A particle in a polyomino of 17 squares

· · A · · ·
B C D E F G
H I J K L ·
M N O · · ·
· P Q · · ·

A to Q are unit squares. Bound the lowest eigenvalue λ of the continuum −∇² in the lettered region, with ψ = 0 on its walls. Where is the coarse lower bound's slack?

Bounds are rounded outwards (lower ones down, upper ones up). Gaps come from the printed bounds.

Enlarging the region lowers λ, so the enclosing 6×5 box gives λ ≥ π²(1/36 + 1/25) ≥ 0.6689. Rounding it into a disc of the same area 17 also lowers it (Faber–Krahn), so λ ≥ 2.4048²π/17 ≥ 1.068. Along a wall-to-wall chord of length ℓ, the kinetic energy is at least π²/ℓ² per unit probability. Summed over the axis-parallel chords through a point, 1/ℓ² is 1/36 + 1/25 = 61/900 in D; 1/25 + 1/25 = 2/25 in J; 1/36 + 1/16 = 13/144 in C; 1/25 + 1/16 = 41/400 in I; 1/36 + 1/9 = 5/36 in B; 1/25 + 1/9 = 34/225 in H and O; and no less in A, E, F, G, K, L, M, N, P and Q. So λ ≥ 61π²/900 ≥ 0.6689.

The inscribed 3×3 rectangle BCDHIJMNO gives λ ≤ 2π²/9 ≤ 2.194. A better trial state mixes the normalized ground states of three rectangles, each extended by zero: u₁ on BCDHIJMNO (3×3, level 2.194), u₂ on BCDEFHIJKL (5×2, level 2.863) and u₃ on CDIJNOPQ (2×4, level 3.085). Where they overlap, (∫uᵢuⱼ, ∫∇uᵢ·∇uⱼ) is (0.593, 0.886) for u₁u₂; (0.722, 1.24) for u₁u₃; (0.442, 0.448) for u₂u₃. These are rounded to the safe side, and ψ = 10u₁ + 5u₂ + 4u₃ has ∫ψ² ≥ 275.74 and ∫|∇ψ|² ≤ 546.055, so λ ≤ 1.981.

Hersch's method gives each shared edge its own number p, and adds p∫ψ² over that edge to the energy on one side and −p∫ψ² on the other, which changes nothing in total. Each square then separates into intervals with these Robin coefficients at their ends (∞ at walls), and λ is at least the lowest square's level. The table gives each interval's two coefficients and its ground state, with rounded constants and coordinates measured within the square, and adds up the exact levels, each rounded down.

square | x ends: ground state | y ends: ground state | level ≥
A | (∞, ∞): sin(πx) | (−2.89, ∞): sinh(2.87(1−y)) | 9.869 − 8.246 = 1.623
B | (∞, −0.75): sin(0.845x) | (−0.69, ∞): sin(0.935(1−y)) | 0.713 + 0.874 = 1.587
C | (0.75, −0.19): cos(0.592x − 0.90) | (−0.55, ∞): sin(1.11(1−y)) | 0.350 + 1.234 = 1.584
D | (0.19, 0.79): cos(0.916x − 0.20) | (−0.38, 2.89): sin(0.866(1−y) + 0.29) | 0.839 + 0.750 = 1.589
E | (−0.79, 1.22): sinh(0.685(1−x) + 0.63) | (−0.2, ∞): sin(1.43(1−y)) | −0.469 + 2.050 = 1.581
F | (−1.22, 2.89): sinh(1.11(1−x) + 0.40) | (0.18, ∞): sin(1.68(1−y)) | −1.225 + 2.814 = 1.589
G | (−2.89, ∞): sinh(2.87(1−x)) | (∞, ∞): sin(πy) | −8.246 + 9.869 = 1.623
H | (∞, −0.76): sin(0.828x) | (0.3, 0.69): cos(0.941y − 0.31) | 0.686 + 0.885 = 1.571
I | (0.76, 0.15): cos(0.881x − 0.71) | (0.32, 0.55): cos(0.895y − 0.34) | 0.775 + 0.800 = 1.575
J | (−0.15, 1.13): cos(0.778x + 0.19) | (0.7, 0.38): cos(0.986y − 0.62) | 0.604 + 0.971 = 1.575
K | (−1.13, 1.16): sinh(1.13(1−x) + 2.1) | (∞, 0.2): sin(1.69y) | −1.270 + 2.851 = 1.581
L | (−1.16, ∞): sinh(0.704(1−x)) | (∞, −0.18): sin(1.45y) | −0.496 + 2.093 = 1.597
M | (∞, −1.08): sinh(0.494x) | (∞, −0.3): sin(1.35y) | −0.244 + 1.829 = 1.585
N | (1.08, 0.24): cos(1.03x − 0.81) | (1.52, −0.32): sin(0.710y + 0.44) | 1.070 + 0.504 = 1.574
O | (−0.24, ∞): sin(1.40(1−x)) | (0.96, −0.7): sinh(0.616y + 0.76) | 1.963 − 0.380 = 1.583
P | (∞, 0.46): sin(1.82x) | (∞, −1.52): sinh(1.32y) | 3.307 − 1.732 = 1.575
Q | (−0.46, ∞): sin(1.21(1−x)) | (∞, −0.96): sin(0.345y) | 1.455 + 0.119 = 1.574

Hence λ ≥ 1.571, set by H. Subdividing tightens this. Each row below uses the optimal p on its grid for the lower bound, and Rayleigh–Ritz with piecewise biquadratic functions for the upper one. Graded parts grow as 1:3:5:… from both ends.

parts per side | numbers p | functions | lower | upper | gap/upper | time
1 | 23 | 47 | 1.579 | 1.702 | 7.2% | 9 ms
2 equal | 114 | 229 | 1.622 | 1.689 | 4.0% | 30 ms
4 equal | 500 | 1001 | 1.652 | 1.684 | 1.9% | 60 ms
8 equal | 2088 | 4177 | 1.667 | 1.682 | 0.89% | 0.2 s
8 graded | 2088 | 4177 | 1.6729 | 1.6801 | 0.43% | 0.2 s
16 graded | 8528 | 17057 | 1.6778 | 1.6799 | 0.13% | 0.9 s

The certificate's 1.571 closes 82% of the gap between Faber–Krahn's 1.068 and the upper bound 1.6799.

With undivided squares, the best p makes all 17 levels equal, and their Lagrange multipliers act as probabilities. On the best trial state the 17 inequalities have a total slack of 1.6799 − 1.579 ≈ 0.10. The shares, uncertified, are:

square | multiplier | trial probability | slack
I | 23.9% | 26.0% | 0.7%
J | 18.6% | 18.0% | 40.0%
N | 14.0% | 13.7% | 18.2%
D | 9.4% | 8.6% | 18.5%
C | 7.5% | 8.2% | 2.6%
O | 7.1% | 6.9% | 5.0%
H | 5.8% | 6.3% | 0.4%
K | 3.5% | 2.8% | 5.6%
M | 2.5% | 2.6% | 2.7%
E | 2.9% | 2.3% | 1.1%
B | 1.6% | 1.9% | <0.1%
P | 1.4% | 1.2% | 2.8%
Q | 0.9% | 0.8% | 0.3%
A | 0.3% | 0.2% | 1.7%
the other three together | 0.6% | 0.5% | 0.4%